Three strictly correlated electrons in a row of two Gaussian dots

On a continuous line, the density ρ is a sum of normalized peaks, with weights 0.5 for exp(−2x²) and 2.5 for exp(−2(x − 3)²). Pairs at distance d repel with w = 1/d. V is the least mean repulsion of any plan, a joint distribution of the three positions with density ρ.

Bounds on the repulsion are rounded outwards (lower ones down, upper ones up), but the terms of a sum to the nearest. Gaps come from the printed numbers.

Let N(x) be the mean number to the left of x. For falling, convex w, Seidl's plan is optimal (Colombo, De Pascale and Di Marino): draw t uniformly from (0, 1), and put the electrons where N(x) = t, t + 1 and t + 2. It keeps the count in every interval as steady as whole numbers allow. Here the electrons' territories meet at x = 2.58 and 3.13.

To bound its energy, cut t into K equal slices. Since w is convex, a pair's mean repulsion in a slice is at least w at its mean distance (Jensen), and at most the chord of w there, drawn across all distances that the positions' ranges allow (w at the least, if they are unbounded). For K = 5, with the chords from unrounded positions:
t | ranges of the positions | mean positions | repulsion ≥ | ≤
0 to 0.2 | −∞ to −0.13, 2.58 to 2.71, 3.13 to 3.23 | −0.483, 2.646, 3.180 | 0.320 + 0.273 + 1.873 ≥ 2.46 | 2.65
0.2 to 0.4 | −0.13 to 0.42, 2.71 to 2.82, 3.23 to 3.35 | 0.133, 2.766, 3.292 | 0.380 + 0.317 + 1.901 ≥ 2.59 | 2.71
0.4 to 0.6 | 0.42 to 2.12, 2.82 to 2.92, 3.35 to 3.50 | 1.31, 2.87, 3.42 | 0.641 + 0.474 + 1.818 ≥ 2.93 | 3.44
0.6 to 0.8 | 2.12 to 2.41, 2.92 to 3.03, 3.50 to 3.70 | 2.288, 2.975, 3.592 | 1.456 + 0.767 + 1.621 ≥ 3.84 | 4.10
0.8 to 1 | 2.41 to 2.58, 3.03 to 3.13, 3.70 to ∞ | 2.5005, 3.0756, 3.9292 | 1.739 + 0.700 + 1.172 ≥ 3.61 | 4.47

Averaging over the slices, with the last upper bound standing for V in gap/V:
K | V ≥ | V ≤ | gap/V | time
1 | 2.63 | no bound | – | 0.01 s
2 | 3.06 | 5.63 | 82% | 0.01 s
5 | 3.086 | 3.474 | 12% | 0.02 s
20 | 3.133 | 3.166 | 1.1% | 0.07 s
100 | 3.13605 | 3.13856 | 0.080% | 0.3 s
500 | 3.136281 | 3.136540 | 0.0083% | 2 s

The dual certificate is the Kantorovich potential u, whose slope at x is the leftward force from the other electrons when one is at x. With u(−∞) = 0, uncertified and from unrounded positions:
x | ρ | N(x) | the others | u′ | u
−1 | 0.054 | 0.011 | 2.6, 3.1 | 0.14 | 0.52
−0.5 | 0.24 | 0.079 | 2.6, 3.2 | 0.18 | 0.60
0 | 0.40 | 0.250 | 2.7, 3.3 | 0.23 | 0.70
0.5 | 0.24 | 0.421 | 2.8, 3.4 | 0.31 | 0.83
1 | 0.055 | 0.489 | 2.9, 3.4 | 0.46 | 1.02
1.5 | 0.027 | 0.503 | 2.9, 3.4 | 0.80 | 1.32
2 | 0.27 | 0.557 | 2.9, 3.5 | 1.69 | 1.91
2.5 | 1.2 | 0.897 | 3.1, 3.9 | 3.57 | 3.21
3 | 2.0 | 1.750 | 2.4, 3.6 | −5×10⁻⁶ | 4.66
3.5 | 1.2 | 2.603 | 2.1, 2.9 | −3.57 | 3.14
4 | 0.27 | 2.943 | 2.5, 3.1 | −1.69 | 1.83

Moving the peaks, with their shapes fixed (K = 200):
centres | V ≥ | V ≤
0, 1.5 | 3.5491 | 3.5502
0, 2.25 | 3.26313 | 3.26404
0, 4.5 | 3.0178 | 3.0190
0, 6 | 2.9606 | 2.9618